Solvable potentials from below for a quadratic-plus-quartic potential on the half-line

(a) A particle on the half-line x > 0, with ψ(0) = 0, has H = −d²/dx² + V with V = 2x⁴ − x²/4 (ħ²/2m = 1). E₀ < E₁ < … are its levels. Bound the first levels from below, each by its own solvable potential, and enclose the spacing E₁ − E₀.
(b) As in (a), with V = 4x⁴ − x²/4.

Bounds are rounded outwards (lower ones down, upper ones up). Percentages and bounds on E₁ − E₀ come from the rounded numbers as printed.

(a) Writing ψ = xf(x) makes f a radial function in 3 dimensions, with ∇²f = f″ + 2f′/x and weight x².

By the min–max principle, V ≥ V₀ + C everywhere puts each level at least C above the matching level of V₀. The best V₀ can differ for each n.

Level n = 0. The harmonic potential V₀ = 25x²/9 has levels eₙ = (5/3)(4n + 3). Since
  V − V₀ + 7/6 = 2x⁴ − 109x²/36 + 7/6 = 2(x² − 109/144)² + 215/10368 ≥ 0
min–max gives E₀ ≥ 5 − 7/6 = 23/6.

Level n = 1. The harmonic potential V₀ = 25x²/4 has levels eₙ = (5/2)(4n + 3). Since
  V − V₀ + 169/32 = 2x⁴ − 13x²/2 + 169/32 = 2(x² − 13/8)² ≥ 0
min–max gives E₁ ≥ 35/2 − 169/32 = 391/32.

Level n = 2. The harmonic potential V₀ = 9x² has levels eₙ = 3(4n + 3). Since
  V − V₀ + 43/4 = 2x⁴ − 37x²/4 + 43/4 = 2(x² − 37/16)² + 7/128 ≥ 0
min–max gives E₂ ≥ 33 − 43/4 = 89/4.

Upper bounds. The eigenvalues of H on any two-dimensional subspace, its Ritz values, lie above E₀ and E₁ in turn. Take φ = e^(−5x²/4) and the orthogonal χ = (x² − 3/5)φ. Matrix elements are taken as (g, Hh) = ∫(g′h′ + Vgh). Averaging over the normalized φ², ⟨xⁿ⁺²⟩/⟨xⁿ⟩ = (n + 3)/5, so ⟨x²⟩ = 3/5, ⟨x⁴⟩ = 3/5, ⟨x⁶⟩ = 21/25 and ⟨x⁸⟩ = 189/125. Then
  (φ, Hφ) = ⟨2x⁴ + 6x²⟩ = 6/5 + 18/5 = 24/5
  (φ, Hχ) = ⟨2x⁶ + 24x⁴/5 − 43x²/5⟩ = 42/25 + 72/25 − 129/25 = −3/5
  (χ, Hχ) = ⟨2x⁸ + 18x⁶/5 − 412x⁴/25 + 304x²/25⟩ = 378/125 + 378/125 − 1236/125 + 912/125 = 432/125
  ‖χ‖² = ⟨x⁴ − 6x²/5 + 9/25⟩ = 3/5 − 18/25 + 9/25 = 6/25
The Ritz values solve (E − 24/5)(E − 72/5) = 3/2, so E₀ ≤ 48/5 − √((24/5)² + 3/2) = 48/5 − √2454/10 < 4.65 and E₁ ≤ 48/5 + √((24/5)² + 3/2) = 48/5 + √2454/10 < 14.56.

So 3.83 ≤ E₀ ≤ 4.65 and 12.21 ≤ E₁ ≤ 14.56, which gives 7.56 ≤ E₁ − E₀ ≤ 10.73. Numerically (not certified) the levels are 4.607, 14.361 and 26.340, so the lower bounds 3.83, 12.21 and 22.25 miss by 8.0%, 22% and 42% of the first spacing.

(b) Level n = 0. The harmonic potential V₀ = 4x² has levels eₙ = 2(4n + 3). Since
  V − V₀ + 7/6 = 4x⁴ − 17x²/4 + 7/6 = 4(x² − 17/32)² + 29/768 ≥ 0
min–max gives E₀ ≥ 6 − 7/6 = 29/6.

Level n = 1. The harmonic potential V₀ = 9x² has levels eₙ = 3(4n + 3). Since
  V − V₀ + 43/8 = 4x⁴ − 37x²/4 + 43/8 = 4(x² − 37/32)² + 7/256 ≥ 0
min–max gives E₁ ≥ 21 − 43/8 = 125/8.

Level n = 2. The harmonic potential V₀ = 49x²/4 has levels eₙ = (7/2)(4n + 3). Since
  V − V₀ + 49/5 = 4x⁴ − 25x²/2 + 49/5 = 4(x² − 25/16)² + 11/320 ≥ 0
min–max gives E₂ ≥ 77/2 − 49/5 = 287/10.

Upper bounds. Take φ = e^(−5x²/3) and the orthogonal χ = (x² − 9/20)φ. Averaging over the normalized φ², ⟨xⁿ⁺²⟩/⟨xⁿ⟩ = 3(n + 3)/20, so ⟨x²⟩ = 9/20, ⟨x⁴⟩ = 27/80, ⟨x⁶⟩ = 567/1600 and ⟨x⁸⟩ = 15309/32000. Then
  (φ, Hφ) = ⟨4x⁴ + 391x²/36⟩ = 27/20 + 391/80 = 499/80
  (φ, Hχ) = ⟨4x⁶ + 1631x⁴/180 − 2773x²/240⟩ = 567/400 + 4893/1600 − 8319/1600 = −579/800
  (χ, Hχ) = ⟨4x⁸ + 1307x⁶/180 − 13379x⁴/600 + 19519x²/1600⟩ = 15309/8000 + 82341/32000 − 120411/16000 + 175671/32000 = 39213/16000
  ‖χ‖² = ⟨x⁴ − 9x²/10 + 81/400⟩ = 27/80 − 81/200 + 81/400 = 27/200
The Ritz values solve (E − 499/80)(E − 4357/240) = 37249/9600, so E₀ ≤ 2927/240 − √((143/24)² + 37249/9600) < 6.0 and E₁ ≤ 2927/240 + √((143/24)² + 37249/9600) < 18.5.

So 4.8 ≤ E₀ ≤ 6.0 and 15.6 ≤ E₁ ≤ 18.5, which gives 9.6 ≤ E₁ − E₀ ≤ 13.7. Numerically (not certified) the levels are 5.89, 18.24 and 33.38, so the lower bounds 4.8, 15.6 and 28.7 miss by 8.8%, 21% and 38% of the first spacing.